The mean square radius and contact density of a donor with a central-cell attraction, for l = 0

One particle moves in the 3D continuum with H = −½∇² + V, where V = −1/r − exp(−r/2)/(2r). Its lowest state with angular momentum l = 0 is ψ, with energy E₀. Enclose the mean square radius ⟨r²⟩ and the contact density 2π|ψ(0)|², using trial functions that are exp(−κr) times a polynomial of n terms. Bounds are rounded outwards. Widths are taken from the printed bounds; other table entries, intermediate steps and diagnostics use unrounded values.

The bound τ is rounded up, except where it multiplies another number. The table's energies E and the margin after “within” are rounded up too.

The exponential is at most 1, so V ≥ −3/(2r), and the second l = 0 level is at least that Coulomb problem's, β = −9/32.

Take the radial trial function φ = g = exp(−3r/2). Averages over the density g²r² are [rᵏ exp(−μr)] = (27/2)(k + 2)!/(3 + μ)^(k + 3). Hφ = hg, with h = 1/(2r) − 9/8 − exp(−r/2)/(2r). So E = [h] = 3/4 − 9/8 − 27/49 = −363/392 ≈ −0.92602, and [h²] = 9/8 − 27/16 + 81/64 − 27/14 + 243/196 + 27/32 = 2691/3136 ≈ 0.858099, which before rounding leaves the variance σ² ≈ 0.00058569. By Temple and Eckart, φ's angle to ψ has tan θ ≤ τ = σ/(β − E) = 0.024201/0.64477 ≈ 0.0376.

A small angle alone does not bound an unbounded A. But expanding ⟨ψ|A|φ⟩ about either state shows that their means differ by at most τ(Δ + Δ_ψ), where Δ and Δ_ψ are the standard deviations of A in φ and ψ. For A = r², φ has ⟨A⟩ = 4/3 ≈ 1.333 and ⟨A²⟩ = 40/9, so Δ = 1.633. The gap limits ψ's spread: Aψ's excited part has the energy ½⟨A′²⟩, so Δ_ψ² ≤ ⟨A′²⟩/(2(β − E)) = 3.102⟨r²⟩. The unknown X = ⟨r²⟩ then obeys X ≤ 1.395 + 0.06611√X, so X ≤ 1.475. From below, A ≥ 0 is enough (Weinhold): ⟨A⟩ ≥ ⟨ψ|A|φ⟩²/1.333 ≥ (1.333 − 0.03753×1.633)²/(1.333(1 + τ²)) ≈ 1.211.

Schwinger's identity gives 2π|ψ(0)|² = ⟨V′⟩, so take A = V′ = 1/r² + (1/(2r²) + 1/(4r)) exp(−r/2), which lies between 0 and 3/(2r²) ≤ 12T by Hardy's inequality. For l = 0, the kinetic energy T obeys T/2 − 3/(2r) ≥ −9/4, so T ≤ 2(H + 9/4). The error δ = φ − ψ cos θ has ‖δ‖² ≤ τ²/(1 + τ²) = 0.00141 and, by Temple, ⟨δ|H − E₀|δ⟩ = E − E₀ ≤ σ²/(β − E) = 0.0009084. So ⟨δ|T|δ⟩ ≤ 2(0.000908 + 0.00141×1.324) ≈ 0.00555. In φ, ⟨A⟩ = 657/98 ≈ 6.704, and since √⟨A⟩ is a norm, cos θ √⟨A⟩ in ψ is within 0.258 of 2.589. That gives [5.43, 8.12] for 2π|ψ(0)|².

Each row takes the round κ with the least τ, in a range set by a numerical estimate of ⟨r⟩, with round coefficients up to n = 2 and Ritz vectors beyond, all evaluated in exact rationals. The times leave out the search:
n | κ | ms | E | σ | τ | ⟨r²⟩ in φ | in ψ | ⟨V′⟩ in φ | in ψ
1 | 3/2 | 0.4 | −0.926020 | 0.0242 | 0.0376 | 1.333 | [1.21, 1.48] | 6.704 | [5.43, 8.12]
2 | 3/2 | 0.9 | −0.926374 | 0.0237 | 0.0368 | 1.369 | [1.24, 1.51] | 6.528 | [5.30, 7.90]
3 | 8/5 | 2 | −0.926507 | 0.00281 | 0.00436 | 1.407 | [1.391, 1.424] | 6.489 | [6.33, 6.65]
4 | 8/5 | 3 | −0.926508 | 0.000952 | 0.00148 | 1.408 | [1.402, 1.414] | 6.486 | [6.43, 6.54]
6 | 8/5 | 5 | −0.926508 | 2.49×10⁻⁵ | 3.87×10⁻⁵ | 1.40805 | [1.40791, 1.40820] | 6.4865 | [6.4851, 6.4879]
8 | 5/3 | 8 | −0.926508 | 8.64×10⁻⁷ | 1.34×10⁻⁶ | 1.4080480 | [1.4080433, 1.4080532] | 6.486515 | [6.486468, 6.486563]

The last intervals are 0.00070% and 0.0015% of their middles wide. Finite differences (uncertified) give ⟨r²⟩ = 1.408 and 2π|ψ(0)|² = 6.487, and the rest of the spectrum from −0.17, so β keeps 85% of the gap. The worked φ's true tan θ is 0.022, against 0.038. For ⟨r²⟩, the true Δ_ψ is 1.75, against the last row's bound of 2.09. The worked φ's own value at the origin would give 6.750, and its ⟨V′⟩ is 6.704.